Raising a lower bound for paired electrons, a few operators at a time: 6 electrons in 5 orbitals of formaldehyde beside the allyl anion, 3.40 Å apart

Formaldehyde beside the allyl anion, stacked in parallel 3.40 Å apart (atoms 1 to 4 are the first one's). Bond lengths in Å: C1–O 1.19; C1–H3 1.10. We keep 6 electrons in 5 localized RHF/6-31G* orbitals, and freeze the other 34. Filled in the mean field: 1 = σ(C1–H3), 2 = π(C1–O), 3 = px(O). Empty: 4 = π*(C1–O), 5 = σ*(C1–H3).

We keep only the states in which every orbital is empty or holds a pair (seniority zero), so that each orbital is a pseudospin. Let b_p remove the pair from orbital p, and n_p = b_p†b_p. Operators on different orbitals commute, b_p b_p = 0 and b_p b_p† = 1 − n_p. Then H = Σ ε_p n_p + Σ_(p<q) [V_pq n_p n_q + K_pq (b_p†b_q + b_q†b_p)], where ε is the energy of a pair, V the repulsion of two pairs and K the exchange integral. It is defined by these rounded values, in millihartree, and any others are zero.
ε1 = −4486, ε2 = −5038, ε3 = −4976, ε4 = −4148, ε5 = −2850
V12 = 1402, V13 = 1221, V14 = 1682, V15 = 2240, V23 = 2289, V24 = 1796, V25 = 1463, V34 = 1942, V35 = 1285, V45 = 1713
K12 = 11, K13 = 5, K14 = 31, K15 = 155, K23 = 27, K24 = 156, K25 = 9, K34 = 14, K35 = 23, K45 = 23

E₀ is the lowest energy of this H for 3 pairs. Leaving out states can only raise the energy, so a lower bound for this H is not one for the whole active space. ⟨H⟩ is linear in the moments, the expectation values of normal-ordered products. As H is real, we can take the state to be real, so that a product and its adjoint have the same moment. Minimizing ⟨H⟩ over all values of the moments that meet a chosen set of necessary conditions is a semidefinite program, and gives a lower bound (the moment or sum-of-squares hierarchy, or bootstrap).

The conditions that we impose are:
- Products of occupations have the moments of some probability distribution over determinants with 3 pairs. Any other moment has the box bounds ±0.5.
- The square O†O has ⟨O†O⟩ ≥ 0 for every real combination O of the operators in a chosen basis, so that their moment matrix ⟨A†B⟩ is positive semidefinite. The basis can hold products of b, b† and n on up to two orbitals. The matrix has a block for each change in the number of pairs: b (with nb), b† (with nb†), b†b (with 1, n and nn), bb and b†b†. A moment enters the program when it first appears in H or in a condition, so a larger basis can bring new unknowns. So we test a candidate on the known part of its matrix, leaving out the operators whose products with it are new moments.

This H is small enough to diagonalize, so we do that first. To make a trial state, we take the main kets of the exact lowest state, and optimize and round their amplitudes. This trial state, which we don't normalize, gives an upper bound. Its kets list the orbitals that hold a pair.
ψ = 500|1 2 3⟩ − 91|1 3 4⟩ − 44|2 3 5⟩ − 9|2 3 4⟩ + 8|3 4 5⟩ − 5|1 2 4⟩ − 5|1 2 5⟩
Its energy is U ≈ −9630.888, and its correlation energy, counted from its first ket, is 43. The orbitals hold 1.98, 1.94, 2.00, 0.06 and 0.02 electrons. By the gap we mean U minus the lower bound, and by a gain or loss a rise or fall of the lower bound. We also use E₀ to judge our progress and decide when to stop.

We start with these operators in the basis:
Block b: b1, b2, b3, b4, b5
The bound is then −9665.1.

At each step we look for single operators or small groups that would rule out the current minimizer, and shortlist them, mainly by cheap estimates that use ψ. We try each candidate by solving again, and keep the one that raises the bound most per operator. Those that we show or work through are picked afterwards: the winner, and a sample that favours large gains and violations. Choices are made before rounding, and ties or very near ties are broken arbitrarily. Gains, losses and computed bounds follow from the rounded gaps, so a very small gain or loss shows as zero. Moments, matrix entries, weights and other diagnostics are each rounded from unrounded values, so they can disagree in the last digits, or show as zero when small. Numbers are computed in floating point unless they are called proved. Proved bounds are rounded outwards, and the windows between them come from the printed numbers, as do percentages. By the minimizer we mean the optimal moments, taken near their analytic centre if they aren't unique.

The dual solution is a certificate: it writes ⟨H⟩ as the bound plus nonnegative terms, such as weighted squares. A term's slack is its value in ψ, so the slacks add up to the gap and show where the bound, or ψ, falls short. In a tight certificate, an operator's square can therefore have a large weight only if the operator nearly annihilates ψ. A certificate's split into squares isn't unique, so squares that we quote in different places can come from different splits.

Step 1. The gap is 34.2. We try 24 candidates, and show 12.
(a) The minimizer has ⟨b2†b3⟩ = −0.5 (0.00 in ψ; coefficient 54 in ⟨H⟩, counting every term with this moment), ⟨n2⟩ = 1, ⟨n3⟩ = 0.97 and ⟨n2n3⟩ = 0.97. For O = b2 − 0.9 n3b2 + 0.5 b3,
⟨O†O⟩ = ⟨n2⟩ + 0.81⟨n2n3⟩ + 0.25⟨n3⟩ − 1.8⟨n2n3⟩ + ⟨b2†b3⟩ = 1.00 + 0.79 + 0.24 − 1.75 − 0.50 = −0.22, against 0.26 in ψ.
Adding n3b2 would bring in the new moments ⟨n3b1†b2⟩, ⟨n3b2†b4⟩ and ⟨n3b2†b5⟩. It gains 15.8.
(b) For O = n2b3† + n3b2†,
⟨O†O⟩ = [⟨n2⟩ − ⟨n2n3⟩] + [⟨n3⟩ − ⟨n2n3⟩] + 2⟨b2†b3⟩ = 0.03 + 0.00 − 1.00 = −0.97, against 0.04 in ψ.
Adding n2b3† and n3b2† would constrain ⟨b2†b3⟩, whose box-bound term has slack 21.8. They gain 23.9.
(c) The minimizer has ⟨b1†b2⟩ = −0.5 (0.00 in ψ; coefficient 22 in ⟨H⟩), ⟨b1†b3⟩ = −0.48 (0.00 in ψ; coefficient 10 in ⟨H⟩) and ⟨n1⟩ = 0.99. For O = b1† + b2† + b3†,
⟨O†O⟩ = [1 − ⟨n1⟩] + [1 − ⟨n2⟩] + [1 − ⟨n3⟩] + 2⟨b1†b2⟩ + 2⟨b1†b3⟩ + 2⟨b2†b3⟩ = 0.01 + 0.00 + 0.03 − 1.00 − 0.96 − 1.00 = −2.92, against 0.05 in ψ.
Adding b1†, b2† and b3† would constrain ⟨b2†b3⟩ and ⟨b1†b2⟩, whose box-bound terms have slack 21.8 + 2.1 = 23.9. They gain 30.8.
Gains from other candidates: the constant, n2 and b3†b2 → 23.9; n2 and b2†b3 → 17.5; n1b2 → 3.9; n2b1 → 4.2; n2b3 → 17.9; b2†, b3† and n2b3† → 23.9; b2†, b3† and n3b2† → 23.9; b3† and n3b2† → 23.9; n1b2† and n2b1† → 4.5.
We keep n2b3. To see why n2b3 and b3 go together, note that n2b3|1 2 3⟩ = b3|1 2 3⟩. So this ket of ψ is annihilated by n2b3 − b3. Its square averages to 0.032 in ψ, against 1.0 for n2b3 alone. The new certificate has n2b3 in the square of b3 − 0.99 n2b3 + 0.2 b2 + …, with weight 121.

In tables, O combines the new operators, and perhaps some already in the basis, so that its square has a negative average at the minimizer.

Step 2. The gap is 16.31. We try 23 candidates, and show 9.
The off-diagonal moments that lower the minimizer's energy most, relative to ψ, are ⟨b1†b2⟩ = −0.5 (0.00 in ψ; coefficient 22 in ⟨H⟩), ⟨b2†b3⟩ = −0.18 (0.00 in ψ; coefficient 54 in ⟨H⟩) and ⟨b1†b3⟩ = −0.42 (0.00 in ψ; coefficient 10 in ⟨H⟩).
The minimizer has ⟨b1†b2⟩ = −0.5 (0.00 in ψ; coefficient 22 in ⟨H⟩), ⟨n2b1†b3⟩ = −0.5 (0.00 in ψ; coefficient 0 in ⟨H⟩), ⟨n2⟩ = 0.97, ⟨n1n2⟩ = 0.97, ⟨n2n3⟩ = 0.97 and ⟨b2†b3⟩ = −0.18. For O = n2b1† + 0.8 b2† + 0.8 n2b3†,
⟨O†O⟩ = [⟨n2⟩ − ⟨n1n2⟩] + 0.64[1 − ⟨n2⟩] + 0.64[⟨n2⟩ − ⟨n2n3⟩] + 1.6⟨b1†b2⟩ + 1.6⟨n2b1†b3⟩ + 1.28⟨b2†b3⟩ = 0.00 + 0.02 + 0.00 − 0.80 − 0.80 − 0.23 = −1.81, against 0.04 in ψ.
Adding b2†, n2b1† and n2b3† gains 12.50.
Other candidates:
add | O | ⟨O†O⟩ | in ψ | gain
b1†b2, b3†b2 | b1†b2 + b3†b2 | −1.0 | 0.01 | 2.41
n1b2 | b2 − 0.9 n1b2 + 0.4 b1 | −0.23 | 0.18 | 3.32
n3b2 | b2 + 0.9 b3 − 0.9 n3b2 − 0.8 n2b3 | −0.28 | 0.049 | 5.98
n4b3 | b3 − n2b3 − 0.8 b4 − 0.8 n4b3 | −0.032 | 0.022 | 4.52
b1†, n1b2† | b1† + n1b2† | −1.0 | 0.05 | 3.54
b2†, b3†, n2b1† | n2b1† + 0.8 b2† + 0.8 b3† | −1.8 | 0.04 | 12.50
b3†, n2b1† | b3† + n2b1† | −1.0 | 0.01 | 2.41
n1b2†, n2b1† | n1b2† + n2b1† | −1.0 | 0.05 | 3.65
We keep n3b2. Note that n3b2|1 2 3⟩ = b2|1 2 3⟩. So this ket of ψ is annihilated by n3b2 − b2. Its square averages to less than 0.001 in ψ, against 1.0 for n3b2 alone. The new certificate has n3b2 in the square of b3 − n2b3 + 0.37 b2 − 0.37 n3b2, with weight 66.

Step 3. The gap is 10.33. We try 24 candidates, and show 10.
Terms with most slack, taking at most one from each block: 8.9(0.5 + ⟨b1†b2⟩) has 4.5; 4.9(0.5 + ⟨b1†b3⟩) has 2.5.
The minimizer has ⟨b1†b3⟩ = −0.5 (0.00 in ψ; coefficient 10 in ⟨H⟩), ⟨n3⟩ = 0.97 and ⟨n1n3⟩ = 0.97. For O = b3† + n3b1†,
⟨O†O⟩ = [1 − ⟨n3⟩] + [⟨n3⟩ − ⟨n1n3⟩] + 2⟨b1†b3⟩ = 0.03 + 0.00 − 1.00 = −0.97, against 0.01 in ψ.
Adding b3† and n3b1† would constrain ⟨b1†b3⟩, whose box-bound term has slack 2.5. They gain 2.41.
Other candidates:
add | O | ⟨O†O⟩ | in ψ | gain
1, b1†b2, b3†b2 | b1†b2 + 0.8 b3†b2 + 0.3 | −1.0 | 0.10 | 5.75
n1b2 | b2 − 0.9 n1b2 + 0.5 b1 | −0.24 | 0.27 | 3.87
n1b3 | b3 − 0.9 n1b3 + 0.4 b1 | −0.23 | 0.18 | 2.28
n2b4 | b4 − 0.6 n2b4 + 0.2 b2 | −0.023 | 0.0004 | 1.71
n3b1 | b1 − 0.9 n3b1 + 0.5 n2b3 | −0.23 | 0.25 | 1.68
b1†, b3† | b1† + b3† | −1.0 | 0.01 | 2.38
b1†, n1b2† | b1† + n1b2† | −1.0 | 0.05 | 4.42
n1b2†, n2b1† | n1b2† + n2b1† | −1.0 | 0.05 | 4.42
n3b1†, n2b3† | n3b1† + n2b3† | −1.0 | 0.01 | 2.34
We keep n1b2. Note that n1b2|1 2 3⟩ = b2|1 2 3⟩. So this ket of ψ is annihilated by n1b2 − b2. Its square averages to 0.008 in ψ, against 1.0 for n1b2 alone. The new certificate has n1b2 in the square of n1b2 − 0.9 b2 − 0.1 n3b2 − 0.09 b1 + …, with weight 49.

Step 4. The gap is 6.46. We try 24 candidates, and show 7.
Terms with most slack: the square of b3 − 0.96 n2b3 + 0.81 b4 + 0.65 b2 + … with weight 63 has 2.4; 2.2(0.5 + ⟨b1†b3⟩) has 1.1.
Off the diagonal, the energy is lowered most by ⟨b2†b4⟩ = −0.194 (−0.176 in ψ; coefficient 312 in ⟨H⟩), ⟨b1†b3⟩ = −0.5 (0.00 in ψ; coefficient 10 in ⟨H⟩), ⟨b1†b2⟩ = −0.07 (0.00 in ψ; coefficient 22 in ⟨H⟩) and ⟨b2†b3⟩ = −0.012 (0.002 in ψ; coefficient 54 in ⟨H⟩).
The minimizer has ⟨n2b1†b3⟩ = −0.5 (0.00 in ψ; coefficient 0 in ⟨H⟩), ⟨n2⟩ = 1.00, ⟨n3⟩ = 0.97 and ⟨n1n2⟩ = 0.99. For O = b3† + n2b1†,
⟨O†O⟩ = [1 − ⟨n3⟩] + [⟨n2⟩ − ⟨n1n2⟩] + 2⟨n2b1†b3⟩ = 0.03 + 0.01 − 1.00 = −0.96, against 0.01 in ψ.
Adding b3† and n2b1† gains 2.18.
Other candidates:
add | O | ⟨O†O⟩ | in ψ | gain
n1b3 | b3 − 0.9 n1b3 + 0.4 b1 | −0.23 | 0.18 | 2.32
n2b4 | b4 − 0.6 n2b4 + 0.2 n1b2 | −0.029 | 0.0006 | 2.40
b3†, n3b1† | b3† + n3b1† | −1.0 | 0.01 | 2.24
n2b1†, n1b3† | n2b1† + n1b3† | −1.0 | 0.01 | 2.19
n1b3†, n3b1† | n1b3† + n3b1† | −1.0 | 0.01 | 2.25
n3b1†, n2b3† | n3b1† + n2b3† | −1.0 | 0.01 | 2.25
We keep n2b4.

Step 5. The gap is 4.06. We try 24 candidates, and show 10.
Terms with most slack: 4.5(0.5 + ⟨b1†b3⟩) has 2.2; the square of b4 + 0.45 b2 + 0.26 b5 − 0.26 n1b2 + … with weight 383 has 1.1.
(a) The minimizer has ⟨b1†b3⟩ = −0.5 (0.00 in ψ; coefficient 10 in ⟨H⟩), ⟨n1⟩ = 0.99, ⟨n3⟩ = 1.00 and ⟨n1n3⟩ = 0.99. For O = n1b3† + 0.7 b1† + 0.7 n3b1†,
⟨O†O⟩ = [⟨n1⟩ − ⟨n1n3⟩] + 0.49[1 − ⟨n1⟩] + 0.49[⟨n3⟩ − ⟨n1n3⟩] + 2.8⟨b1†b3⟩ + 0.98[⟨n3⟩ − ⟨n1n3⟩] = 0.00 + 0.00 + 0.00 − 1.40 + 0.01 = −1.39, against 0.02 in ψ.
Adding b1†, n1b3† and n3b1† would constrain ⟨b1†b3⟩, whose box-bound term has slack 2.23. They gain 2.25.
(b) For O = b1 − 0.9 n3b1 + 0.4 b3,
⟨O†O⟩ = ⟨n1⟩ + 0.81⟨n1n3⟩ + 0.16⟨n3⟩ − 1.8⟨n1n3⟩ + 0.8⟨b1†b3⟩ = 0.99 + 0.80 + 0.16 − 1.78 − 0.40 = −0.23, against 0.17 in ψ.
Adding n3b1 would bring in the new moments ⟨n3b1†b4⟩, ⟨n3b1†b5⟩ and ⟨n2n3b1†b4⟩. It gains 2.15.
(c) For O = n1b3† + n3b1†,
⟨O†O⟩ = [⟨n1⟩ − ⟨n1n3⟩] + [⟨n3⟩ − ⟨n1n3⟩] + 2⟨b1†b3⟩ = 0.00 + 0.01 − 1.00 = −0.99, against 0.01 in ψ.
Adding n1b3† and n3b1† would constrain ⟨b1†b3⟩, whose box-bound term has slack 2.23. They gain 2.25.
Gains from other candidates: the constant, n1 and b3†b1 → 2.25; n1b3 → 2.07; b1† and b3† → 2.24; b1† and n1b3† → 2.25; b3†, n1b3† and n3b1† → 2.25; b3†, n3b1† and n2b3† → 2.25; n1b3†, n3b1† and n2b3† → 2.25.
We keep n3b1. Note that n3b1|1 2 3⟩ = b1|1 2 3⟩. So this ket of ψ is annihilated by n3b1 − b1. Its square averages to less than 0.001 in ψ, against 1.0 for n3b1 alone. The new certificate has n3b1 in the square of n3b1 − 0.99 b1 − 0.08 n1b2 + 0.08 n3b2 + …, with weight 76.

If a square averages to −v at the minimizer, forcing it up to zero should raise the bound by about kv²/2, where k is its stiffness. A new operator often gains more than that, since it allows other squares too. One extra solve gives the stiffness of every square: 1/k = gᵀ(∇²Φ)⁻¹g, where g is the gradient of that average with respect to the independent moments, and Φ = −μ Σ log det is the interior-point solver's barrier, summed over the blocks and scalar inequalities, at the central path's point with μ = gap/200. These estimates can be a poor guide, so we leave them out at steps where box bounds account for much of the gap, and out of a step's table, or its set of worked examples, if that has an estimate far above the gap.

Step 6. The gap is 1.908. We try 25 candidates, and show 8.
Terms with most slack: the square of b4 + 0.5 b2 + 0.27 b5 − 0.26 n1b2 + … with weight 382 has 1.02; 845⟨n2n3n4⟩ has 0.26.
Off the diagonal, the energy is lowered most by ⟨b1†b2⟩ = −0.08 (0.00 in ψ; coefficient 22 in ⟨H⟩), ⟨b2†b3⟩ = −0.005 (0.002 in ψ; coefficient 54 in ⟨H⟩) and ⟨b3†b4⟩ = −0.021 (−0.010 in ψ; coefficient 28 in ⟨H⟩).
add | lowest eigenvector of the enlarged matrix | eigenvalue −v | eigenvector's square in ψ | k | kv²/2 | gain
b1†b3, b2†b3 | 0.8 b1†b3 + 0.7 b2†b3 | −0.062 | 0.021 | 250 | 0.48 | 0.198
b1†b3, b2†b3, b4†b3 | 0.7 b2†b3 + 0.7 b1†b3 + 0.1 b4†b3 | −0.080 | 0.0038 | 290 | 0.93 | 0.372
n2b1 | 0.6 n1b2 + 0.5 n2b1 − 0.3 b2 − 0.3 n3b2 + … | −0.046 | 0.016 | 420 | 0.44 | 0.247
n2b5 | 0.7 b5 − 0.5 n2b5 + 0.4 n1b2 − 0.2 b2 + … | −0.0027 | 0.0016 | 59000 | 0.22 | 0.099
n5b2 | 0.6 n1b2 + 0.5 n5b2 + 0.4 b5 − 0.4 b2 + … | −0.0022 | 0.0018 | 120000 | 0.29 | 0.260
b1†, b3†, n3b2† | 0.7 b1† + 0.6 n3b2† + 0.3 b3† | −0.072 | 0.019 | 450 | 1.2 | 0.397
b3†, n2b1†, n3b2† | 0.7 n2b1† + 0.6 n3b2† + 0.3 b3† | −0.071 | 0.019 | 460 | 1.2 | 0.423
n1b2†, n3b1†, n1b4† | 0.7 n1b2† + 0.7 n3b1† + 0.1 n1b4† | −0.080 | 0.0037 | 300 | 1.0 | 0.557
We keep n5b2.

Step 7. The gap is 1.648. We try 22 candidates, and show 10.
add | eigenvector | −v | in ψ | k | kv²/2 | gain
b2†b1, b4†b1 | b2†b1 + 0.2 b4†b1 | −0.0076 | <0.00001 | 32000 | 0.92 | 0.207
n1b3 | 0.5 n1b3 − 0.5 b1 + 0.5 n3b1 − 0.3 b3 + … | −0.025 | 0.0052 | 2200 | 0.69 | 0.200
n1b4 | 0.8 n1b4 + 0.5 b4 − 0.2 n2b4 + 0.1 b2 + … | −0.0090 | 0.00020 | 13000 | 0.53 | 0.317
n2b5 | 0.7 n2b5 − 0.4 n2b4 − 0.4 b4 + 0.3 b5 + … | −0.0048 | 0.0051 | 35000 | 0.40 | 0.210
n3b4 | 0.8 n3b4 + 0.4 n2b4 + 0.4 b4 + 0.1 n3b2 + … | −0.0037 | 0.0021 | 49000 | 0.34 | 0.340
n3b4, n5b4 | 0.6 n3b4 − 0.6 n5b4 + 0.5 b4 + 0.2 b2 + … | −0.0069 | 0.00041 | 34000 | 0.81 | 0.527
b4†, n1b2† | n1b2† + 0.2 b4† | −0.0076 | 0.00025 | 31000 | 0.90 | 0.200
n1b2†, n1b4† | n1b2† + 0.2 n1b4† | −0.0076 | <0.00001 | 32000 | 0.92 | 0.207
n2b1†, n1b3† | 0.7 n2b1† + 0.7 n1b3† | −0.046 | 0.0051 | 720 | 0.76 | 0.192
b2†b5†, b4†b5† | b2†b5† + 0.2 b4†b5† | −0.0076 | <0.00001 | 32000 | 0.92 | 0.207
We keep n3b4. Note that n3b4|1 3 4⟩ = n3b2|1 2 3⟩. These kets have amplitudes −91 and 500 in ψ, so they cancel in n3b4 + 0.18 n3b2. Its square averages to 0.00032 in ψ, against 0.032 for n3b4 alone. The new certificate has n3b4 in the square of n3b4 − 0.48 b4 + 0.19 n3b2 + 0.1 n2b4 + …, with weight 1382.

Step 8. The gap is 1.308. We try 23 candidates, and show 8.
Off the diagonal, the energy is lowered most by ⟨b1†b4⟩ = −0.032 (−0.017 in ψ; coefficient 62 in ⟨H⟩), ⟨b3†b4⟩ = −0.023 (−0.010 in ψ; coefficient 28 in ⟨H⟩), ⟨b2†b4⟩ = −0.1773 (−0.1761 in ψ; coefficient 312 in ⟨H⟩) and ⟨b2†b3⟩ = −0.005 (0.002 in ψ; coefficient 54 in ⟨H⟩).
add | eigenvector | −v | in ψ | k | kv²/2 | gain
b2†b1, b4†b1 | b2†b1 + 0.2 b4†b1 | −0.0063 | <0.00001 | 32000 | 0.64 | 0.159
n2b1 | 0.5 b4 + 0.5 n3b4 − 0.5 n2b1 + 0.3 b1 + … | −0.029 | 0.010 | 1200 | 0.50 | 0.414
n5b4 | 0.6 n5b4 − 0.6 n3b4 − 0.5 b4 + 0.2 b5 + … | −0.0066 | 0.00014 | 36000 | 0.78 | 0.187
n1b2†, n1b4† | n1b2† + 0.2 n1b4† | −0.0063 | <0.00001 | 32000 | 0.64 | 0.159
n2b1†, n1b3† | 0.7 n2b1† + 0.7 n1b3† | −0.024 | 0.0050 | 840 | 0.24 | 0.088
b1b2, b1b4 | b1b4 + 0.2 b1b2 | −0.0057 | 0.00010 | 31000 | 0.50 | 0.142
b1†b2†, b2†b4† | 0.7 b2†b4† + 0.7 b1†b2† | −0.028 | 0.0001 | 1200 | 0.47 | 0.362
b2†b5†, b4†b5† | b2†b5† + 0.2 b4†b5† | −0.0062 | <0.00001 | 31000 | 0.60 | 0.155
We keep n2b1.

Step 9. The gap is 0.894. We try 22 candidates, and show 8.
Terms with most slack: the square of n3b4 − 0.47 b4 + 0.34 n3b2 − 0.25 b5 + … with weight 1024 has 0.36.
Off the diagonal, the energy is lowered most by ⟨b2†b4⟩ = −0.1778 (−0.1761 in ψ; coefficient 312 in ⟨H⟩), ⟨b3†b4⟩ = −0.024 (−0.010 in ψ; coefficient 28 in ⟨H⟩) and ⟨b2†b3⟩ = −0.004 (0.002 in ψ; coefficient 54 in ⟨H⟩).
add | eigenvector | −v | in ψ | k | kv²/2 | gain
b1†b2, b3†b2 | 0.7 b1†b2 + 0.7 b3†b2 | −0.023 | 0.0050 | 1000 | 0.26 | 0.092
n1b3 | 0.6 n3b1 + 0.5 n1b3 − 0.4 b1 − 0.3 b3 + … | −0.013 | 0.0051 | 2600 | 0.22 | 0.098
n1b4 | 0.8 n1b4 + 0.4 n3b4 + 0.4 b4 + 0.1 n3b2 + … | −0.014 | 0.0002 | 12000 | 1.2 | 0.246
n4b5 | 0.6 b5 − 0.6 n2b4 − 0.5 n4b5 − 0.09 n3b4 + … | −0.0011 | 0.0017 | 380000 | 0.23 | 0.201
n5b4 | 0.6 n5b4 − 0.6 n3b4 − 0.5 b4 + 0.1 b5 + … | −0.0073 | 0.00018 | 47000 | 1.3 | 0.202
n1b2†, n1b4† | n1b2† + 0.2 n1b4† | −0.0076 | <0.00001 | 47000 | 1.4 | 0.202
n1b2†, n2b4† | n1b2† + 0.2 n2b4† | −0.0076 | 0.00024 | 45000 | 1.3 | 0.195
b2†b5†, b4†b5† | b2†b5† + 0.2 b4†b5† | −0.0076 | <0.00001 | 47000 | 1.4 | 0.201
We keep n1b4.

Step 10. The gap is 0.648. We try 23 candidates.
Off the diagonal, the energy is lowered most by ⟨b2†b4⟩ = −0.1777 (−0.1761 in ψ; coefficient 312 in ⟨H⟩), ⟨b3†b4⟩ = −0.023 (−0.010 in ψ; coefficient 28 in ⟨H⟩), ⟨b2†b3⟩ = −0.004 (0.002 in ψ; coefficient 54 in ⟨H⟩) and ⟨b1†b2⟩ = −0.006 (0.003 in ψ; coefficient 22 in ⟨H⟩).
As a check, we then solve for each operator not yet in block b, with these gains: n1b3 → 0.053; n1b5 → 0.011; n2b5 → 0.001; n3b5 → 0.006; n4b1 → 0.032; n4b2 → 0.006; n4b3 → 0.001; n4b5 → 0.014; n5b1 → 0.012; n5b3 → 0.000; n5b4 → 0.042.
The best of these is also the best of our candidates. We keep n1b3.

Step 11. The gap is 0.595. We try 24 candidates, and show 9.
Terms with most slack: the square of b2 − 0.84 n3b2 + 0.81 b5 + 0.58 b4 + … with weight 221 has 0.31.
add | eigenvector | −v | in ψ | k | kv²/2 | gain
b2†b1, b3†b1, b4†b1 | 0.7 b3†b1 + 0.7 b2†b1 + 0.1 b4†b1 | −0.0080 | 0.00013 | 11000 | 0.35 | 0.284
n5b1 | n5b1 + 0.2 n5b2 − 0.2 n1b2 + 0.1 b2 + … | −0.0010 | 0.0011 | 7600 | 0.004 | 0.014
b3†, n1b2†, n1b4† | 0.7 b3† + 0.7 n1b2† + 0.1 n1b4† | −0.0079 | 0.00013 | 11000 | 0.34 | 0.284
n1b2†, n1b3†, n1b4† | 0.7 n1b3† + 0.7 n1b2† + 0.1 n1b4† | −0.0080 | 0.00013 | 11000 | 0.35 | 0.284
n1b2†, n1b3†, n3b4† | 0.7 n1b3† + 0.7 n1b2† + 0.1 n3b4† | −0.0078 | 0.00026 | 11000 | 0.33 | 0.279
n1b2†, n1b4†, n2b3† | 0.7 n2b3† + 0.7 n1b2† + 0.1 n1b4† | −0.0080 | 0.00013 | 11000 | 0.35 | 0.279
n1b3†, n1b4†, n3b2† | 0.7 n1b3† + 0.7 n3b2† + 0.1 n1b4† | −0.0078 | 0.00025 | 11000 | 0.33 | 0.281
n1b3†, n3b2†, n2b4† | 0.7 n1b3† + 0.7 n3b2† + 0.1 n2b4† | −0.0080 | 0.00013 | 11000 | 0.35 | 0.276
b1†b2†, b1†b4†, b1†b5† | 0.7 b1†b5† − 0.7 b1†b2† − 0.3 b1†b4† | −0.00055 | <0.000001 | 1500000 | 0.23 | 0.109
We keep b2†b1, b3†b1 and b4†b1.

Step 12. The gap is 0.311. We try 23 candidates, and show 7.
(a) The minimizer has ⟨b1†b3⟩ = −0.0011 (0.0010 in ψ; coefficient 10 in ⟨H⟩), ⟨n1⟩ = 0.9919, ⟨n1n3⟩ = 0.9917, ⟨n1n5⟩ = 0, ⟨b1†b5⟩ = −0.087 and ⟨n1b3†b5⟩ = −0.013. For O = b3†b1 − 0.64 n1 + 0.07 b5†b1 + 0.64,
⟨O†O⟩ = [⟨n1⟩ − ⟨n1n3⟩] + 0.4096⟨n1⟩ + 0.0049[⟨n1⟩ − ⟨n1n5⟩] + 0.4096 + 0.14⟨n1b3†b5⟩ + 1.28⟨b1†b3⟩ − 0.8192⟨n1⟩ + 0.0896⟨b1†b5⟩ = 0.8209 (diagonal) − 0.8236 (cross terms) = −0.0027, against 0.00046 in ψ.
Adding the constant, n1 and b5†b1 would give the enlarged matrix the lowest eigenvalue −0.0071, whose eigenvector's square has stiffness 7600, which suggests a gain of 0.19. They gain 0.162, and separately they gain 0.024, 0.000 and 0.049.
(b) The minimizer has ⟨n1b3†b5⟩ = −0.0128 (−0.0096 in ψ; coefficient 0 in ⟨H⟩) and ⟨n1b3†b4⟩ = −0.0123 (−0.0096 in ψ; coefficient 0 in ⟨H⟩). For A = b3†b1, B = b4†b1 and C = b5†b1,
⟨A†A⟩ = ⟨n1⟩ − ⟨n1n3⟩ = 0.00016
⟨A†B⟩ = ⟨n1b3†b4⟩ = −0.0123, ⟨B†B⟩ = ⟨n1⟩ − ⟨n1n4⟩ = 0.96
⟨A†C⟩ = ⟨n1b3†b5⟩ = −0.0128, ⟨B†C⟩ = ⟨n1b4†b5⟩ = 0.00, ⟨C†C⟩ = ⟨n1⟩ − ⟨n1n5⟩ = 0.99
So O = A + 0.01B + 0.01C has ⟨O†O⟩ = −0.00015, against 0.000003 in ψ.
Adding b5†b1 would give eigenvalue −0.00017 and stiffness 4200000, so we expect 0.061. It gains 0.049.
Gains from other candidates: the constant, b5†b1 and n1n3 → 0.150; n1, n3 and b5†b1 → 0.148; n3, b5†b1 and n1n3 → 0.159; n1b5 → 0.035; b1†b2†, b1†b4† and b1†b5† → 0.103.
We keep the constant, n1 and b5†b1.

Step 13. The gap is 0.149. We try 23 candidates, and show 7.
Slack in each block or other part of the certificate, leaving out any that rounds to zero: b†b 0.011, b 0.138.
add | eigenvector | −v | in ψ | k | kv²/2 | gain
n2, b3†b2, b4†b2 | 0.7 b3†b2 − 0.5 n2 + 0.09 b4†b2 + 0.5 + … | −0.00084 | 0.000071 | 570000 | 0.20 | 0.057
b2†b4 | 0.8 b2†b1 + 0.6 b2†b4 + 0.1 b4†b1 + 0.09 + … | −0.0011 | 0.00035 | 59000 | 0.036 | 0.058
b2†b5, b3†b5 | 0.7 b3†b5 + 0.7 b2†b5 − 0.09 n1 + 0.1 + … | −0.0017 | 0.00008 | 740 | 0.001 | 0.035
n4b1 | 0.5 n2b1 + 0.5 n4b1 − 0.5 n3b4 − 0.4 b4 + … | −0.0011 | 0.00026 | 77000 | 0.047 | 0.056
n5b4 | 0.6 n5b4 − 0.5 n3b4 − 0.5 b4 + 0.2 n1b4 + … | −0.000053 | 0.000056 | 9000000 | 0.013 | 0.053
b1b3, b1b5 | b1b5 + 0.01 b1b3 | −0.000053 | 0.0000034 | 16000000 | 0.022 | 0.026
b1†b2†, b1†b3† | 0.7 b1†b3† + 0.7 b1†b2† | −0.0011 | 0.00011 | 320000 | 0.19 | 0.056
We keep b2†b4.

With 17 operators added, the bound is −9630.979 and the gap is 0.091. We stop here, because little is left to gain in this way.

Gains from completing one block: b†b → 0.069; b → 0.063; b† → 0.069; bb → 0.000; b†b† → 0.068.
Putting every allowed operator into the basis would leave a gap of 0.022.

A cheaper search takes the candidate with the highest score per operator at each step, without trying the others. Let −v be the lowest eigenvalue that the candidate's block would have at the minimizer, and s the average in ψ of that eigenvector's square. From the same start, each score picks up to 13 operators, and stops sooner if it finds no candidate that fits. These are its picks, and the gap after each:
By the violation v: b1†, b2† and b3† → 3.44; b4† → 0.874; b5† → 0.511; n1b3† → 0.510; n1b4† → 0.510; n1b2† → 0.277; n1b5 → 0.060; n4b2† → 0.026; n4b2 → 0.025; n1b5† → 0.025; n1b3 → 0.024.
By the relative violation v/(v + s): n2b4 → 32.7; n3b1 → 30.4; n3b5 → 30.4; n1b3 → 30.3; n1b5 → 30.2; n5b3 → 30.2; b2†b3† and b2†b4† → 25.89; b1†b2† → 23.42; b1†b3† → 23.42; b3†b5† → 23.40; b3†b4† → 23.28; b1†b5† → 22.28.
By their product v²/(v + s): b1†, b2† and b3† → 3.44; b4† → 0.874; b5† → 0.511; n1b3† → 0.510; n1b4† → 0.510; n1b2† → 0.277; n1b5 → 0.060; n4b2† → 0.026; n4b2 → 0.025; n1b5† → 0.025; n1b3 → 0.024.
The search above left 0.311 after 13 operators.

For a proof in whole numbers, we take the conditions that we chose, and leave out operators or split blocks wherever that loses little. We then search for whole numbers near their sum-of-squares certificate for 20⟨H⟩, by lattice reduction and simulated annealing. Each Gram matrix Z below is given by its lower triangle. It is positive semidefinite, since in Gaussian elimination every pivot is positive, and so Σ Z_AB ⟨A†B⟩ ≥ 0.

b3†b1: 11382
b2†b1: 606 8161
n1: −82 −124 3571
1: 91 255 −3567 3566
b4†b1: 252 1500 −98 122 279
b2†b4: 0 723 17 0 132 97
b5†b1: 120 32 −321 321 14 0 30
Pivots: 11382, 8129, 3569, 0.89, 0.004, 0.20, 0.0003

b5: 31807
n2b4: 0 15142
b4: 460 −11582 14598
n3b4: 0 8658 −4736 11222
n1b4: −14 −4625 −3086 −5959 10517
b2: 180 −1034 3120 −1541 −2973 3845
n3b2: 0 554 −1260 2801 1166 −3522 3798
b1: 2779 430 −225 99 −158 −35 12 458
n1b2: −32 −899 −615 −1166 2071 −572 214 −23 410
n3b1: 0 −376 103 −202 286 46 −58 −211 46 212
n1b3: −120 0 −294 191 443 −614 590 20 85 −32 108
b3: 460 −12 280 −151 −401 540 −511 9 −77 32 −97 92
n2b1: 0 163 130 376 −370 12 86 0 −73 −9 0 1 21
n2b3: 0 0 12 −62 0 57 −66 1 0 0 −9 7 −2 2
Pivots: 31807, 15142, 5732, 5651, 1223, 1578, 1.9, 125, 0.01, 0.54, 1.3, 0.42, 0.003, 0.007

Subtract the averages of all these from 20⟨H⟩. For example, these coefficients of 20⟨H⟩ split as follows:
⟨b1†b4⟩: 1240 = 1690 (b†b) − 450 (b)
⟨b1†b5⟩: 6200 = 642 (b†b) + 5558 (b)
⟨b2†b3⟩: 1080 = 1080 (b)
⟨b2†b4⟩: 6240 = 6240 (b)
⟨b3†b4⟩: 560 = 560 (b)
⟨b3†b5⟩: 920 = 920 (b)
The part of the remainder that has only occupations is −3566 − 106467⟨n1⟩ − 104605⟨n2⟩ − 99612⟨n3⟩ − 97655⟨n4⟩ − 88807⟨n5⟩ + 36914⟨n1n2⟩ + 36098⟨n1n3⟩ + 29574⟨n1n4⟩ + 44830⟨n1n5⟩ + 49010⟨n2n3⟩ + 44039⟨n2n4⟩ + 29260⟨n2n5⟩ + 37090⟨n3n4⟩ + 25700⟨n3n5⟩ + 34260⟨n4n5⟩ − 392⟨n1n2n3⟩ + 9250⟨n1n2n4⟩ + 11918⟨n1n3n4⟩ − 17316⟨n2n3n4⟩.
Its lowest values on determinants are −192620 on n1n2n3, −192620 on n1n3n4, −192620 on n2n3n5, −192615 on n2n3n4, −192590 on n3n4n5 and −192516 on n1n2n4.
Every other moment cancels.
So E₀ ≥ −192620/20. The computed bound was −9630.979, so this shorter proof gives up 0.021.

With the trial state, we have proved −9631.000 ≤ E₀ ≤ −9630.888, a window of 0.112, or 0.26% of ψ's correlation energy. Our earlier diagonalization gave E₀ ≈ −9630.911, so the lower bound is off by 0.089 and the upper by 0.023.